Contact forces on a line: energy bounds for AAB, AAC and AABC with masses 3 : 1 : 6

Particles on a continuous line, at zero total momentum, have H = Σpᵢ²/2mᵢ − Σgᵢⱼ δ(xᵢ − xⱼ), with ħ = 1, masses m_A = 3, m_B = 1 and m_C = 6, and couplings g_AA = 0, g_AB = 1, g_AC = 1 and g_BC = 2. Like particles are bosons. Bound the bottom E of the spectrum of AAB, AAC and AABC, and test its stability.

Bounds given as decimals are rounded outwards (lower ones down, upper ones up), and decimal values of ε down. Percentages come from the printed numbers.

Pairs. If the kinetic energy is shared out as Σaᵢⱼpᵢⱼ², with pᵢⱼ conjugate to xᵢ − xⱼ, each attractive pair contributes at least −g²/4a. With μ the reduced mass, the naive a = 1/[2μ(N − 1)], for N particles, drops the pairs' overall motion, and Hall and Post's a = (mᵢ + mⱼ)/(2μΣm) does not. Their optimized version also mixes spectators' momenta into each pᵢⱼ (particles are numbered alphabetically). Percentages are gaps to the best upper bound, relative to its size.
For AAB, the attractive pairs AB get a = 1/3 and E ≥ 2 × (−3/4) = −3/2 (79%), or a = 8/21 and E ≥ 2 × (−21/32) = −21/16 (56%). With p₁₃ = (p₁ − p₃)/2 − (3/62)p₂, the shares can be a = 0.55366, rounded down, and E ≥ −0.9031 (7.6%).
For AAC, the attractive pairs AC get a = 1/8 and E ≥ 2 × (−2) = −4 (97%), or a = 3/16 and E ≥ 2 × (−4/3) = −8/3 (31%). With p₁₃ = (p₁ − p₃)/2 − (21/64)p₂, the shares can be a = 0.24272, rounded down, and E ≥ −2.060 (1.5%).
For AABC, the attractive pairs AB, AC and BC get a = (2/9, 1/12, 7/36) and E ≥ 2 × (−9/8) + 2 × (−3) − 36/7 = −375/28 (109%), or a = (8/39, 9/52, 49/156) and E ≥ 2 × (−39/32) + 2 × (−13/9) − 156/49 ≥ −8.511 (33%). With p₁₃ = (p₁ − p₃)/2 + (1/26)p₂ + (7/104)p₄, p₁₄ = (p₁ − p₄)/2 − (3/10)p₂ − (1/4)p₃ and p₃₄ = (p₃ − p₄)/2 − (11/37)(p₁ + p₂), the shares can be a = (0.23568, 0.18145, 0.40894), rounded down, and E ≥ −7.323 (14%).

Orderings. Cut space into the orderings of the particles, and split each contact's g into shares y and y′ for the two orderings that meet there. In one ordering, give the particles numbers u that step up by y from left to right. Completing the squares |∂ᵢΨ + 2mᵢuᵢΨ|², with Σmu shifted to 0, absorbs those shares and leaves the energy ε = −2[Σmu² − (Σmu)²/Σm], so E ≥ min ε. One choice is y = g/2. Another is Barta's, 2mᵢuᵢ = −∂ᵢ ln ψ for ψ = exp(−Σκᵢⱼ|xᵢ − xⱼ|) with κ = μg, and then ε is ψ's local energy. Mirror images are counted together.
For AAB, κ = 0 (AA) and 3/4 (AB).
ordering | ε for y = g/2 | 2mu from ψ | its ε
AAB | −3/7 | −3/4, −3/4, 3/2 | −21/16
ABA | −3 | −3/4, 0, 3/4 | −3/16
Halving is limited by ABA, where u = (0, 1/2, 1) and E ≥ −2[13/4 − (7/2)²/7] = −3 (257%). Barta's choice is limited by AAB, and gives E ≥ −21/16 (56%).
For AAC, κ = 0 (AA) and 2 (AC).
ordering | ε for y = g/2 | 2mu from ψ | its ε
AAC | −3/2 | −2, −2, 4 | −8/3
ACA | −3 | −2, 0, 2 | −4/3
Halving is limited by ACA, where u = (0, 1/2, 1) and E ≥ −2[9/2 − 6²/12] = −3 (48%). Barta's choice is limited by AAC, and gives E ≥ −8/3 (31%).
For AABC, κ = 0 (AA), 3/4 (AB), 2 (AC) and 12/7 (BC).
ordering | ε for y = g/2 | 2mu from ψ | its ε
AABC | −177/13 | −11/4, −11/4, −3/14, 40/7 | −5.265
AACB | −57/13 | −11/4, −11/4, 16/7, 45/14 | −8.123
ABAC | −123/13 | −11/4, −12/7, −5/4, 40/7 | −5.712
ABCA | −189/13 | −11/4, −12/7, 12/7, 11/4 | −4.236
ACAB | −63/13 | −11/4, −12/7, 5/4, 45/14 | −6.932
BAAC | −33/13 | −45/14, −5/4, −5/4, 40/7 | −8.408
Halving is limited by ABCA, where u = (0, 1/2, 3/2, 2) and E ≥ −2[103/4 − (31/2)²/13] = −189/13 (127%). Barta's choice is limited by BAAC, and gives E ≥ −8.408 (31%).

Best shares. Maximizing min ε, with y + y′ ≥ g at each contact, is a convex problem, whose solution is rounded here. The last column compares its multipliers with the orderings' probabilities in the best one-term trial state, each rounded so that they add up to 1. For AAB:
ordering | y | ε | probability
AAB | 0, 0.73 | −0.9136 | 0.726 / 0.629
ABA | 0.27, 0.27 | −0.8748 | 0.274 / 0.371
So E ≥ −0.9136, and with six decimals in y, E ≥ −0.9029 (7.5%, 0.05 s).
For AAC:
ordering | y | ε | probability
AAC | 0, 0.586 | −2.061 | 0.586 / 0.537
ACA | 0.414, 0.414 | −2.057 | 0.414 / 0.463
So E ≥ −2.061, and with six decimals in y, E ≥ −2.059 (1.4%, 0.01 s).
For AABC:
ordering | y | ε | probability
AABC | 0, 0.268, 0.762 | −6.479 | 0.099 / 0.102
AACB | 0, 0.594, 1.238 | −6.467 | 0.223 / 0.205
ABAC | −0.201, 0.732, 0.568 | −6.455 | 0.111 / 0.117
ABCA | −0.175, 1, 0.432 | −6.474 | 0.179 / 0.213
ACAB | 0.385, 0.406, 1.175 | −6.462 | 0.242 / 0.234
BAAC | 1.201, 0, 0.615 | −6.471 | 0.146 / 0.129
So E ≥ −6.479, and with six decimals in y, E ≥ −6.467 (1.1%, 0.03 s).

Upper bounds. The state exp(−Σ c × gap between neighbours) is continuous if each rate c depends only on the two groups that the gap separates, and an ordering then has weight Π1/c, as does its mirror image.
For AAB, ψ has c = 3/4 (A|AB) and 3/2 (B|AA), and the weighted mean of its ε gives E ≤ −3/4. Rates (1.1, 1.3) give −0.8223, and a sum of six such terms gives −0.8397 (0.3 s).
For AAC, ψ has c = 2 (A|AC) and 4 (C|AA), and the weighted mean of its ε gives E ≤ −2. Rates (2.2, 3.8) give −2.022, and a sum of six such terms gives −2.030 (0.2 s).
For AABC, ψ has c = 11/4 (A|ABC), 45/14 (B|AAC), 40/7 (C|AAB), 11/2 (AA|BC) and 125/28 (AB|AC), and the weighted mean of its unrounded ε gives E ≤ −6.279. Rates (3.2, 2.9, 5.8, 5.5, 4.8) give −6.371, and a sum of six such terms gives −6.396 (1.4 s).

Result. The same method bounds the fragments, whose energies are the break-up thresholds. For AAB, −0.9029 ≤ E ≤ −0.8397. The thresholds obey E(AB) ≥ −3/8 and E(AA) ≥ 0, so AAB is stable by at least 0.46. For AAC, −2.059 ≤ E ≤ −2.030. The thresholds obey E(AC) ≥ −1 and E(AA) ≥ 0, so AAC is stable by at least 1.0. For AABC, −6.467 ≤ E ≤ −6.396. The thresholds obey E(ABC) ≥ −3.990, E(AAC) ≥ −2.059, E(BC) + E(AA) ≥ −1.715 and E(AC) + E(AB) ≥ −1.375, and the rest are no lower than the last, so AABC is stable by at least 2.4.